Bose–Hubbard model on the square–octagon lattice at fixed chemical potential: moment bootstrap

Each site of the infinite square–octagon lattice (the 4.8.8 tiling, whose squares are joined by link bonds) holds any number of bosons, n = b†b. A site has 2 square bonds and 1 link bond.
H = −Σ_square (b_i†b_j + h.c.) − ½ Σ_link (b_i†b_j + h.c.) + Σ n_i(n_i − 1) − ½ Σ n_i.
Bound e, the lowest energy per site over all particle numbers.

Bounds and proved ranges are rounded outwards (lower ends down, upper ends up). Gaps come from the rounded bounds.

For a first lower bound, dropping (b_i − b_j)†(b_i − b_j) ≥ 0 from every bond leaves n(n − 1) − 3n on each site. For n = 0, 1, 2, … this convex function starts 0, −3, −4, −3, 0, so e ≥ −4.

Trial states give the upper bounds −2.735 from a mean-field product with ⟨n⟩ = 1.74 and |⟨b⟩| = 1.27; −2.814 from a product of clusters of 4 sites.

The bootstrap works with the moments of a large periodic lattice's ground state, which stays a ground state when averaged over the space group, complex conjugation and the global phase. Let 1 be a neighbour of site 0 across a square bond and 2 be a neighbour across a link bond, and average over the choices. Then
e = −½⟨n⟩ + ⟨b†²b²⟩ − 2⟨b₀†b₁⟩ − ½⟨b₀†b₂⟩.
Minimizing this under constraints that the ground state obeys gives a lower bound. For any operators O, the matrix ⟨O†O′⟩ is positive (positivity), and ⟨[H, O]⟩ = 0 (stationarity). As no O can lower the energy, the matrix G(O, O′) = ½⟨O†[H, O′] + O′†[H, O]⟩ is positive too (stability). For example,
G(b, b) = ½⟨n⟩ − 2⟨b†²b²⟩ + 2⟨b₀†b₁⟩ + ½⟨b₀†b₂⟩
G(b†, b†) = −1/2 + (7/2)⟨n⟩ + 2⟨b†²b²⟩ − 2⟨b₀†b₁⟩ − ½⟨b₀†b₂⟩
G(n, n) = 2⟨b₀†b₁⟩ + ½⟨b₀†b₂⟩
G(b², b²) = −⟨b†²b²⟩ − 4⟨b†³b³⟩ + 4⟨b₀†²b₀b₁⟩ + ⟨b₀†²b₀b₂⟩
G(b†b², b†b²) = −(3/2)⟨b†²b²⟩ − (11/2)⟨b†³b³⟩ − 2⟨b†⁴b⁴⟩ + 4⟨b₀†²b₀b₁⟩ + ⟨b₀†²b₀b₂⟩ + 2⟨b₀†³b₀²b₁⟩ + ½⟨b₀†³b₀²b₂⟩
G(b†², b†²) = 2 + 28⟨n⟩ + 25⟨b†²b²⟩ + 4⟨b†³b³⟩ − 8⟨b₀†b₁⟩ − 2⟨b₀†b₂⟩ − 4⟨b₀†²b₀b₁⟩ − ⟨b₀†²b₀b₂⟩
G(b, b†b²) = −(3/2)⟨b†²b²⟩ − 2⟨b†³b³⟩ + 2⟨b₀†²b₀b₁⟩ + ½⟨b₀†²b₀b₂⟩

The first rung is positivity for the operators 1, b₀², b₀³, and b, b† and n on site 0 and its 3 neighbours. Later rungs add stationarity and stability, which grow with the moments in use, and these groups of operators with their adjoints (not counting any that the first rung has):
hops (6 operators): b_i†b_j, n_j on bonds at site 0
far (48 operators): b within four steps
two-step (16 operators): b_i†b_k for two-step paths that contain site 0
cubics (32 operators): b_i, n_i b_i, n_i b_j, b_i†b_j² on the hops' bonds
pairs (13 operators): b_i², b_i b_j there
quartics (19 operators): b_i†²b_i², b_i†²b_i b_j, n_i n_j there
integers: ⟨O†(n₀ − m)(n₀ − m − 1)O′⟩ is positive, for m = 0…3 and O of degree 2 or less
Each dual certificate is checked in interval arithmetic. Its residual is controlled by a priori bounds ⟨b†ᵏbᵏ⟩ ≤ 2.5, 3.8, 6.1, 12, … for k = 1, 2, …, which follow from G(bᵏ, bᵏ) ≥ 0.

Each row keeps the earlier constraints. Where there was a choice, the first column shows the gap that each candidate would leave, and the best was taken, except that pairs went before integers. Gaps to −2.814 are relative to the size of the best trial state's hopping energy, which is 4.10.
gap if added | added | moments | largest matrix | e ≥ | gap | seconds (other candidates excluded)
– | first rung | 11 | 5 | −4.001 | 29% | 0.03
– | stationarity and stability | 20 | 5 | −4.001 | 29% | 0.03
hops 6.2%, far 29%, two-step 15%, cubics 10%, pairs 29%, quartics 24%, integers 29% | hops | 77 | 11 | −3.068 | 6.2% | 0.06
far 6.1%, two-step 4.2%, cubics 4.4%, pairs 5.4%, quartics 4.3%, integers 6.2% | two-step | 114 | 27 | −2.988 | 4.2% | 0.09
far 4.0%, cubics 3.2%, pairs 3.5%, quartics 2.7%, integers 4.2% | quartics | 247 | 46 | −2.923 | 2.7% | 0.1
far 2.4%, cubics 2.4%, pairs 2.6%, integers 2.6% | cubics | 436 | 46 | −2.913 | 2.4% | 0.6
far 1.6%, pairs 2.4%, integers 2.4% | far | 1102 | 46 | −2.878 | 1.6% | 3
pairs 1.6%, integers 1.5% | pairs | 1102 | 46 | −2.878 | 1.6% | 3
– | integers | 1110 | 46 | −2.877 | 1.5% | 3
The last rung has 171 stationarity equations. Its gap is 3.4% without stability, 2.4% without cubics, 2.4% without far, 2.4% without quartics, 2.1% without two-step, 1.9% without hops, 1.6% without stationarity, 1.6% without integers and still 1.5% without pairs.

Some optimal moments of the first and last rungs follow. They are uncertified, and quantities at an optimum use their unrounded values. Extremizing a moment on the last rung, with the energy held below the best trial state's, proves a range for it. A dash marks a first-rung moment that isn't in e.
moment | first rung | last rung | proved range
⟨n⟩ | 2.00 | 1.77 | 1.68 to 1.86
⟨b†²b²⟩ | 2.00 | 2.18 | 1.92 to 2.40
⟨b₀†b₁⟩ | 2.00 | 1.68 | 1.57 to 1.75
⟨b₀†b₂⟩ | 2.00 | 1.62 | 1.40 to 1.71
⟨n₀n₁⟩ | – | 2.95 | 2.63 to 3.22
⟨b†³b³⟩ | – | 1.76 | 1.40 to 2.02
At the last optimum, G(b, b†b²)² ≤ G(b, b) G(b†b², b†b²) reads 0.742² ≤ 0.701 × 3.12. The density is strictly between 1 and 2, which excludes a Mott insulator of integer filling. In all, −2.877 ≤ e ≤ −2.814. Fitted to the last rung's moments, the operator A ≈ b₀ + 0.31n₀b₀ − 0.56 Σ_square b_j − 0.28 Σ_link b_j + 0.038n₀ Σ_square b_j + 0.014n₀ Σ_link b_j − 0.051 Σ_square n_j b_j − 0.035 Σ_link n_j b_j has ⟨A†A⟩ = 0.0022 before rounding, against 1.8 for its first term alone, so its square is a nearly tight constraint.

With stationarity, stability, hops, two-step and quartics added, at other chemical potentials:
coefficient of Σ n | e ≥ | trial state's e | ⟨n⟩
1/2 | −1.400 | −1.316 | 0.95 to 1.40
0 | −2.095 | −1.999 | 1.20 to 1.67
−1 | −3.89 | −3.76 | 1.73 to 2.19
−3/2 | −4.97 | −4.84 | 1.99 to 2.46